Weighted Anderson clusters for the spin-½ Heisenberg period-three chain

Each cell n ∈ ℤ has spins aₙ, bₙ and cₙ of length ½ (ħ = 1), and

H = Σₙ [aₙ·bₙ + 0.5 bₙ·cₙ + 0.25 cₙ·aₙ₊₁].

Bound the ground-state energy per cell, e, by sharing each coupling among its copies in a finite cluster, equally and then optimally.

Gaps and percentage ranges come from the printed, rounded bounds, and the ranges are rounded outwards (lower ends down, upper ends up).

If the translates of K add up to H, then e is at least K's lowest level. All bounds are verified and rounded outwards. On the consecutive sites c₁, a₂, b₂, c₂ (written c₁…c₂), equal shares give

K = a₂·b₂ + (1/2) b₂·c₂ + (1/4) c₁·a₂.

For total spin 0, with c₁ + a₂ of length 0 or 1, the matrix is [[−9/16, √3/4], [√3/4, −5/16]]. The sectors of K begin at −(7 + 2√13)/16 ≈ −0.8882 for total spin 0 (2 multiplets), −0.796 for 1 (3) and 0.4375 for 2 (1). So e ≥ −0.889.

On a₁…b₂, equal shares give

K = (1/2) (a₁·b₁ + a₂·b₂ + b₁·c₁) + (1/4) c₁·a₂.

The sectors of K begin at −0.895 for total spin ½ (5 multiplets), −0.351 for 3/2 (4) and 0.4375 for 5/2 (1). So e ≥ −0.895.

The lowest multiplet has ⟨a₁·b₁⟩ = −0.52 and ⟨a₂·b₂⟩ = −0.71. To first order, moving part of a positive coupling to a copy with a higher mean raises the level. Optimizing and rounding gives

K = 0.7 a₁·b₁ + 0.3 a₂·b₂ + 0.5 b₁·c₁ + 0.25 c₁·a₂.

The sectors of K begin at −0.877 for total spin ½, −0.492 for 3/2 and 0.4375 for 5/2. So e ≥ −0.877.

Matrix-product states of bond dimension χ give e ≤ −0.841 (χ = 2), −0.8534 (χ = 4), −0.8547 (χ = 8) and −0.8550 (χ = 16 to 48). For 13 of the 31 clusters tried, picked by their results, the table has the lower bound with equal shares, that level's total spin, and the bound with optimized shares. A gap is the distance to −0.8550 as a fraction of |e| ≈ 0.8550.

cluster | spins | states | equal shares | total spin | gap | optimized | gap | time
c₁…c₂ | 4 | 16 | −0.889 | 0 | 4.0% | −0.889 | 4.0% | 0.01 s
a₁…b₂ | 5 | 32 | −0.895 | ½ | 4.7% | −0.877 | 2.6% | 0.01 s
a₁…c₂ | 6 | 64 | −0.897 | 0 | 4.9% | −0.877 | 2.6% | 0.01 s
c₁…c₃ | 7 | 128 | −0.8626 | ½ | 0.89% | −0.8619 | 0.81% | 0.02 s
c₁…a₄ | 8 | 256 | −0.895 | 0 | 4.7% | −0.8619 | 0.81% | 0.06 s
a₁…c₃ | 9 | 512 | −0.868 | ½ | 1.5% | −0.8602 | 0.61% | 0.04 s
a₁…a₄ | 10 | 1024 | −0.896 | 0 | 4.8% | −0.8602 | 0.61% | 0.1 s
b₁…b₄ | 10 | 1024 | −0.946 | 0 | 11% | −0.8612 | 0.73% | 0.1 s
c₁…c₄ | 10 | 1024 | −0.866 | 0 | 1.3% | −0.8602 | 0.61% | 0.1 s
c₁…a₅ | 11 | 2048 | −0.881 | ½ | 3.0% | −0.8597 | 0.55% | 0.2 s
a₁…c₄ | 12 | 4096 | −0.868 | 0 | 1.5% | −0.8597 | 0.55% | 0.4 s
c₁…c₅ | 13 | 8192 | −0.8599 | ½ | 0.57% | −0.8577 | 0.32% | 0.6 s
c₁…a₆ | 14 | 16384 | −0.878 | 0 | 2.7% | −0.8577 | 0.32% | 2 s

So −0.8577 ≤ e ≤ −0.8550. The lower bound comes from the row c₁…c₅, whose shares are listed below. Optimized, c₁…a₅ already beats the −0.8599 of 13 spins with equal shares. On c₁…a₅ optimizing gains 0.0213. With the rest kept equal, reweighting aₙ·bₙ alone recovers 6% of the unrounded gain; bₙ·cₙ alone, 7%; cₙ·aₙ₊₁ alone, 94% (separate gains need not add up).

On c₁…c₅, the rounded shares below, listed from left to right, prove e ≥ −0.8577. At the optimum, some state of the lowest level gives all copies of a term one mean. The means are uncertified.

term | copies' means at equal shares | new shares | common mean at the optimum | trial state
aₙ·bₙ | −0.62, −0.65, −0.65, −0.62 | 0.16, 0.35, 0.35, 0.14 | −0.640 | −0.643
bₙ·cₙ | −0.34, −0.29, −0.29, −0.35 | 0.09, 0.18, 0.17, 0.06 | −0.310 | −0.304
cₙ·aₙ₊₁ | −0.33, −0.21, −0.22, −0.29 | 0.03, 0.08, 0.09, 0.05 | −0.251 | −0.240

The classical energy is −0.4375, so fluctuations deepen it by 95.4 to 96.1%. Linear spin-wave theory gives −0.8055, above [−0.8577, −0.8550].

With coupling J on cₙ·aₙ₊₁, the cluster a₁…b₂ has these rounded best shares. The upper bounds use χ ≤ 16.

J | equal-share bound | shares of aₙ·bₙ | e ≥ | e ≤
0.125 | −0.880 | 0.75, 0.25 | −0.842 | −0.828
0.375 | −0.923 | 0.6, 0.4 | −0.919 | −0.888
0.5 | −0.964 | 0.5, 0.5 | −0.964 | −0.927
0.75 | −1.082 | 0.4, 0.6 | −1.068 | −1.021